Lower bounds from smaller clusters, for charges (−1, −1, +2, −1) of masses (10, 10, 1, 1) in a plane

Four point charges move in a continuous plane, with H = Σ pᵢ²/2mᵢ + Σᵢ<ⱼ qᵢqⱼ/rᵢⱼ and ħ = 1. Particles 1 to 4 have charges −1, −1, +2, −1 and masses 10, 10, 1, 1. E is the bottom of the spectrum, at zero total momentum, with identical particles symmetric in space. Labels such as 13 name groups of particles. Bound E by splitting H.

Bounds are rounded outwards (lower ones down, upper ones up). Gaps, and percentages of them, come from the printed numbers.

If H is split into pieces, E is at least the sum of their ground energies. An attraction −g/r with kinetic energy νk²/2, where the momentum k is conjugate to the separation, has the ground energy −2g²/ν. An isolated pair has ν = 1/mᵢ + 1/mⱼ:
attracting pairs | g | ν | energy alone
13, 23 | 2 | 1.1 | −80/11
34 | 2 | 2 | −4

Drop the repulsions (12, 14, 24) and divide each particle's kinetic energy equally among its attractions. Rounded down, the pairs get ν₁₃ = ν₂₃ = 13/30; ν₃₄ = 4/3, so E ≥ −2[2 × 4/(13/30) + 4/(4/3)] ≥ −42.924. Better, particle 3 gives 0.5 to 13 and 0.5 to 23. Then ν₁₃ = ν₂₃ = 0.6; ν₃₄ = 1, and E ≥ −2[2 × 4/0.6 + 4/1] ≥ −34.667.

At zero total momentum p₁ can be eliminated, and any combination Σcₙpₙ with cⱼ − cᵢ = 1 (and c₁ = 0) is conjugate to the separation of i and j. A semidefinite program picks
k₁₃ = 0.36p₂ + p₃ + 0.39p₄, ν₁₃ = 0.749
k₂₃ = −0.36p₂ + 0.64p₃ + 0.02p₄, ν₂₃ = 0.749
k₃₄ = −0.17p₃ + 0.83p₄, ν₃₄ = 1.424
To three decimals, Σνk² is 0.194p₂² + 1.097p₃² + 1.095p₄² + 0.194p₂·p₃ + 0.2p₂·p₄ + 0.202p₃·p₄, and twice the kinetic energy is 0.2p₂² + 1.1p₃² + 1.1p₄² + 0.2p₂·p₃ + 0.2p₂·p₄ + 0.2p₃·p₄. Unrounded, the latter minus the former is positive semidefinite. So E ≥ −2[2 × 4/0.749 + 4/1.424] ≥ −26.980.

A triple can also keep part of a repulsion. Each takes a positive part of the kinetic form, which fixes its three ν (rounded here, with their shares of the isolated values; the rest of each is spent in triples that lack that pair). Its energy is at least inf (hφ)/φ for its Hamiltonian h and any φ > 0 (Barta). Here log φ is a polynomial of 255 terms in compactified distances, and Bernstein expansions verify the infimum. With optimized shares:
123: potential −1.5/r₁₃ − 1.5/r₂₃ + 1/r₁₂, with ν₁₃ = 0.8059 (73%), ν₂₃ = 0.8059 (73%), ν₁₂ = 0.0998 (50%). Its pair 13 alone would have −5.584, and the triple is above −8.6314.
134 (and likewise 234): potential −0.5/r₁₃ − 1/r₃₄ + 1/r₁₄, with ν₁₃ = 0.2290 (21%), ν₃₄ = 0.8923 (45%), ν₁₄ = 0.3589 (33%). Its pair 34 alone would have −2.241, and the triple is above −2.2781.
So E ≥ −8.6314 − 2 × 2.2781 ≥ −13.188.

From above, 200 correlated Gaussians give E ≤ −12.330, in ball arithmetic. Relative to that energy:
pieces | E ≥ | gap | seconds
pairs, equal shares | −42.924 | 248% | –
pairs, tuned shares | −34.667 | 181% | –
pairs, mixed momenta | −26.980 | 119% | 0.03
triples | −13.188 | 7.0% | 100
Thus −13.188 ≤ E ≤ −12.330, from the row for triples. Triples close 94% of the gap that pairs leave.

The rest is uncertified. The triples' own trial energies add up to −13.039, so up to about 17% of their gap comes from bounding them, and the rest from the splitting. With the repulsions dropped, the best triples would give about −25.5. In the Gaussian state the repulsion is 4.64 (12) and 0.652 (14, 24), or 36% of the pairs' gap of 14.650. Each triple's mean in that state exceeds its bound. The last column is the loss, relative to |E|, of the best splitting without that triple and its copies.
triple | mean | excess, over all copies | loss without it
123 | −8.4767 | 0.1547 | 61%
134 (×2) | −1.9270 | 0.7022 | 42%

The relaxations' optimal ⟨1/r⟩, beside the Gaussian state's:
pairs | coupling | pairs' optimum | triples' optimum | Gaussians
12 | +1 | dropped | 4.0 | 4.64
13, 23 | −2 | 10.7 | 7.0 | 7.31
14, 24 | +1 | dropped | 0.98 | 0.326
34 | −2 | 5.62 | 1.9 | 0.351